Density-matrix bounds for FBO as the B–O bond stretches, (8e, 8o)

The model geometry is linear, with these bond lengths in Å: B–O 1.21; B–F 1.28. From there B–O is set to r = 1, 1.21, 1.5, 1.8, 2.1, 2.4 and 3 Å, the pieces moving rigidly. At each point H is the Coulomb Hamiltonian of 8 electrons in the 8 natural orbitals of a ¹A₁ CASSCF/cc-pVDZ solution, with 7 inner orbitals (5 a₁, 1 b₁, 1 b₂) kept full. This finite model is defined by its integrals in double precision, and its lower bounds say nothing about the continuum.

Orbitals at 1.21 Å (C2v labels; main atomic weights; outer means beyond the valence shells):
1 (a₁): σ(B–F); F 2p 71%, B 2s 11%
2 (a₁): σ(B–O); O 2p 71%, B 2p 12%
3 (b₁), 4 (b₂): π(B–O); O 2p 77%, B 2p 21%
5 (b₁), 6 (b₂): π*(B–O); B 2p 60%, O 2p 19%, non-valence 18%
7 (a₁): σ*(B–O); B 2s 57%, O 2p 12%, non-valence 16%
8 (a₁): partly outer σ

E(r) is H's lowest singlet eigenvalue, in millihartree (mEh) from −199.080 hartree. The correlation energy will mean its depth below the restricted Hartree–Fock solution of H that is reached from Φ, the closed-shell determinant of these orbitals with most weight in that state. How do the lower bounds hold up along this path, and do MP2 or coupled cluster fall below them?

Energy bounds are rounded outwards (lower ones down, upper ones up), and MP2, CCSD and CCSD(T) energies towards E. The bounds' gaps, and the percentages that follow, come from the printed numbers.

⟨H⟩ is linear in the one- and two-electron density matrices (the moments), so its minimum under conditions that every state obeys is a lower bound, here certified in interval arithmetic. The minimizing moments are called the optimum. With annihilators a, occupations n = a†a and their total N, ⟨B†B⟩ ≥ 0 for any linear combination B of monomials aa (D), a†a† (Q) or a†a (G). For aaa (T1) or a†aa (T2), the three-electron terms cancel in ⟨B†B + BB†⟩ ≥ 0. The moments are spin-invariant, and obey the sum rules ⟨X(N − 8)⟩ = ⟨XS_z⟩ = 0 for X = 1 or a†a.

Full CI gives the trial state Ψ (¹A₁), which is numerically exact, so the gaps below are the lower bounds' own slack.
r | natural occupations | weight of Φ | correlation energy | E ≤
1 Å | 1.99 1.99 1.97 1.97 0.03 0.03 0.02 0.01 | 0.96 | 111 | −11.728
1.21 Å | 1.99 1.98 1.96 1.96 0.04 0.04 0.03 0.01 | 0.95 | 133 | −132.907
1.5 Å | 1.99 1.95 1.95 1.95 0.05 0.05 0.05 0.01 | 0.92 | 160 | −59.015
1.8 Å | 1.99 1.93 1.93 1.90 0.10 0.06 0.06 0.01 | 0.89 | 167 | 56.486
2.1 Å | 1.99 1.92 1.92 1.85 0.17 0.08 0.08 0.01 | 0.85 | 135 | 146.75
2.4 Å | 1.99 1.84 1.84 1.79 0.32 0.10 0.10 0.01 | 0.75 | 88.6 | 200.68
3 Å | 1.99 1.89 1.71 1.71 0.59 0.05 0.05 0.01 | 0.66 | 86.2 | 215.711

Lower bounds, with each gap as a share of the correlation energy:
r | DQ | DQG | DQG+T1 | DQG+T1+T2
1 Å | −464 (407%) | −15.78 (3.7%) | −13.82 (1.9%) | −11.993 (0.24%)
1.21 Å | −737 (454%) | −138.26 (4.0%) | −135.89 (2.2%) | −133.401 (0.37%)
1.5 Å | −873 (509%) | −67.68 (5.4%) | −64.03 (3.1%) | −60.085 (0.67%)
1.8 Å | −920 (585%) | 43.15 (8.0%) | 48.72 (4.7%) | 54.638 (1.1%)
2.1 Å | −973 (829%) | 127.75 (14%) | 136.54 (7.6%) | 144.24 (1.9%)
2.4 Å | −1169 (1546%) | 179.6 (24%) | 189.10 (13%) | 198.21 (2.8%)
3 Å | −1372 (1842%) | 211.71 (4.6%) | 214.111 (1.9%) | 215.609 (0.12%)
mean seconds | 0.05 | 0.09 | 0.2 | 1.4

Next is the DQG optimum, uncertified. An eigenvalue is the least value of a condition's mean square over B with coefficients of norm 1 (– if above −10⁻⁵). At 2.4 Å and 3 Å another singlet is so close that the optimum may resemble a mixture of states.
r | DQG gap | largest difference from Ψ's occupations | T1 eigenvalue | T2 eigenvalue | gap closed by T1
1 Å | 4.052 | 0.0020 | −0.0023 | −0.0032 | 48%
1.21 Å | 5.353 | 0.0035 | −0.0033 | −0.0042 | 44%
1.5 Å | 8.665 | 0.0070 | −0.0073 | −0.011 | 42%
1.8 Å | 13.336 | 0.016 | −0.014 | −0.018 | 42%
2.1 Å | 19.00 | 0.035 | −0.022 | −0.027 | 46%
2.4 Å | 21.08 | 0.048 | −0.022 | −0.035 | 45%
3 Å | 4.001 | 0.049 | −0.011 | −0.023 | 60%

At 1.21 Å, Ψ has the leading weights |22220000⟩ 0.946, |22111100⟩ 0.012, |22022000⟩ 0.0078 (digits are occupations of that point's natural orbitals, in order). The DQG optimum violates T2, for example on orbitals 1 [σ(B–F)], 3 [π(B–O)], 7 [σ*(B–O)] and 8 [partly outer σ]. Take B₁ = a†₃↓a₇↑a₁↑ and B₂ = a†₃↓a₈↑a₁↑ (braces are anticommutators).
rounded mean of | Ψ | DQG
{B₁†, B₁} = n₁↑(1−n₃↓)n₇↑ + (1−n₁↑)n₃↓(1−n₇↑) = n₃↓ − n₁↑n₃↓ + n₁↑n₇↑ − n₃↓n₇↑ | 0.0074 | 0.0065
{B₂†, B₂} = n₁↑(1−n₃↓)n₈↑ + (1−n₁↑)n₃↓(1−n₈↑) | 0.0018 | 0.0000
{B₁†, B₂} = [n₁↑(1−n₃↓) − (1−n₁↑)n₃↓]a†₇↑a₈↑ = (n₁↑ − n₃↓)a†₇↑a₈↑ | −0.0032 | −0.0027
In the last column B₂ has a mean square of about zero, which by Cauchy–Schwarz leaves no room for such a cross term. For B = B₁ + 2B₂, ⟨B†B + BB†⟩ = 0.0065 + 4×0.0000 − 4×0.0027 = −0.0043, against 0.0018 in Ψ. Alone, this 2×2 block gives E ≥ −138.19, closing 1.3% of the gap.

That optimum also violates T1, for example on orbitals 1 [σ(B–F)], 5 [π*(B–O)], 7 [σ*(B–O)] and 8 [partly outer σ]. Take B₁ = a₇↑a₅↑a₁↓ and B₂ = a₈↑a₅↑a₁↓.
rounded mean of | Ψ | DQG
{B₁†, B₁} = n₁↓n₅↑n₇↑ + (1−n₁↓)(1−n₅↑)(1−n₇↑) = 1 − n₁↓ − n₅↑ − n₇↑ + n₁↓n₅↑ + n₁↓n₇↑ + n₅↑n₇↑ | 0.0057 | 0.0047
{B₂†, B₂} = n₁↓n₅↑n₈↑ + (1−n₁↓)(1−n₅↑)(1−n₈↑) | 0.0017 | 0.0001
{B₁†, B₂} = [n₁↓n₅↑ − (1−n₁↓)(1−n₅↑)]a†₇↑a₈↑ = −(1 − n₁↓ − n₅↑)a†₇↑a₈↑ | −0.0029 | −0.0025
In the last column the cross term's size exceeds the Cauchy–Schwarz limit √(0.0047×0.0001) = 0.0007. For B = B₁ + 2B₂, ⟨B†B + BB†⟩ = 0.0047 + 4×0.0001 − 4×0.0025 = −0.0049, against 0.0009 in Ψ. Alone, this 2×2 block gives E ≥ −138.22, closing 0.7% of the gap.

At 2.4 Å, where the DQG gap is largest in mEh, Ψ has the leading weights |22220000⟩ 0.749, |21211100⟩ 0.056, |22111010⟩ 0.056. The DQG optimum violates T1, for example on orbitals 1 [σ(B–F)], 6 [B 2pπ] and 8 [σ*(B–F)]. For B = a₈↑a₆↓a₁↑, {B†, B} = n₁↑n₆↓n₈↑ + (1−n₁↑)(1−n₆↓)(1−n₈↑) = 1 − n₁↑ − n₆↓ − n₈↑ + n₁↑n₆↓ + n₁↑n₈↑ + n₆↓n₈↑ has the rounded mean 0.000 in Ψ, but −0.003 in that optimum. Alone, this inequality gives E ≥ 179.9, closing 1.4% of the gap.

That optimum also violates T2, for example on orbitals 2 [O 2pπ], 4 [σ(B–O)], 5 [σ*(B–O)] and 6 [B 2pπ]. Take B₁ = a†₅↓a₆↑a₄↑ and B₂ = a†₆↓a₆↑a₂↑.
rounded mean of | Ψ | DQG
{B₁†, B₁} = n₄↑(1−n₅↓)n₆↑ + (1−n₄↑)n₅↓(1−n₆↑) = n₅↓ − n₄↑n₅↓ + n₄↑n₆↑ − n₅↓n₆↑ | 0.028 | 0.056
{B₂†, B₂} = n₂↑n₆↑(1−n₆↓) + (1−n₂↑)(1−n₆↑)n₆↓ | 0.009 | 0.000
{B₁†, B₂} = −[n₆↑ + (1−n₆↑)]a†₄↑a†₆↓a₅↓a₂↑ = −a†₄↑a†₆↓a₅↓a₂↑ | −0.008 | −0.019
In the last column B₂ has a mean square of about zero, which by Cauchy–Schwarz leaves no room for such a cross term. For B = B₁ + 2B₂, ⟨B†B + BB†⟩ = 0.056 + 4×0.000 − 4×0.019 = −0.020, against 0.032 in Ψ. Alone, this 2×2 block gains next to nothing.

At 3 Å, Ψ has the leading weights |22220000⟩ 0.665, |22022000⟩ 0.138, |22202000⟩ 0.138. The DQG optimum violates T1, for example on orbitals 2 [σ on B] and 6, 7 [B 2pπ]. Take B₁ = a₇↓a₇↑a₆↑ and B₂ = a₆↑a₂↓a₂↑.
rounded mean of | Ψ | DQG
{B₁†, B₁} = n₆↑n₇↑n₇↓ + (1−n₆↑)(1−n₇↑)(1−n₇↓) = 1 − n₆↑ − n₇↑ − n₇↓ + n₆↑n₇↑ + n₆↑n₇↓ + n₇↑n₇↓ | 0.946 | 0.933
{B₂†, B₂} = n₂↑n₂↓n₆↑ + (1−n₂↑)(1−n₂↓)(1−n₆↑) | 0.027 | 0.024
{B₁†, B₂} = [n₆↑ + (1−n₆↑)]a†₇↑a†₇↓a₂↓a₂↑ = a†₇↑a†₇↓a₂↓a₂↑ | −0.158 | −0.162
In the last column the cross term's size exceeds the Cauchy–Schwarz limit √(0.933×0.024) = 0.150. For B = B₁ + 5B₂, ⟨B†B + BB†⟩ = 0.933 + 25×0.024 − 10×0.162 = −0.087, against 0.041 in Ψ. Alone, this 2×2 block, the better of two tried, gives E ≥ 211.93, closing 5.5% of the gap.

MP2, CCSD (iterated from the CISD amplitudes) and CCSD(T) are floating-point values for the same H, on the restricted Hartree–Fock solution that Φ relaxes to. A ? means that the printed bounds do not decide. Unmarked values lie above E.
r | HOMO–LUMO gap (hartree) | MP2 | CCSD | CCSD(T)
1 Å | 1.31 | −1.8 | −11.16 | −11.32
1.21 Å | 1.09 | −126.4 | −131.59 | −132.07
1.5 Å | 0.87 | −58.27 | −55.4 | −57.51
1.8 Å | 0.71 | 78.3 | 62.8 | 57.43
2.1 Å | 0.63 | 210.3 | 153.2 | 146.97
2.4 Å | 0.56 | 256.7 | 201.10 | 199.89 ?
3 Å | 0.48 | 271.1 | 216.36 | 216.12
None of the values shown falls below a lower bound.

One point's lower bound and another's upper bound enclose E(3 Å) − E(1.21 Å), which the trial energies put at 348.618.
conditions | at least | at most | width over that
DQG | 211.71 − (−132.907) = 344.617 | 215.711 − (−138.26) = 353.971 | 2.7%
DQG+T1 | 214.111 − (−132.907) = 347.018 | 215.711 − (−135.89) = 351.601 | 1.3%
DQG+T1+T2 | 215.609 − (−132.907) = 348.516 | 215.711 − (−133.401) = 349.112 | 0.17%
DQG proves that 1.21 Å is the lowest of these points in this orbital space, whereas DQ cannot rule out 1 Å, 1.5 Å, 1.8 Å, 2.1 Å, 2.4 Å or 3 Å.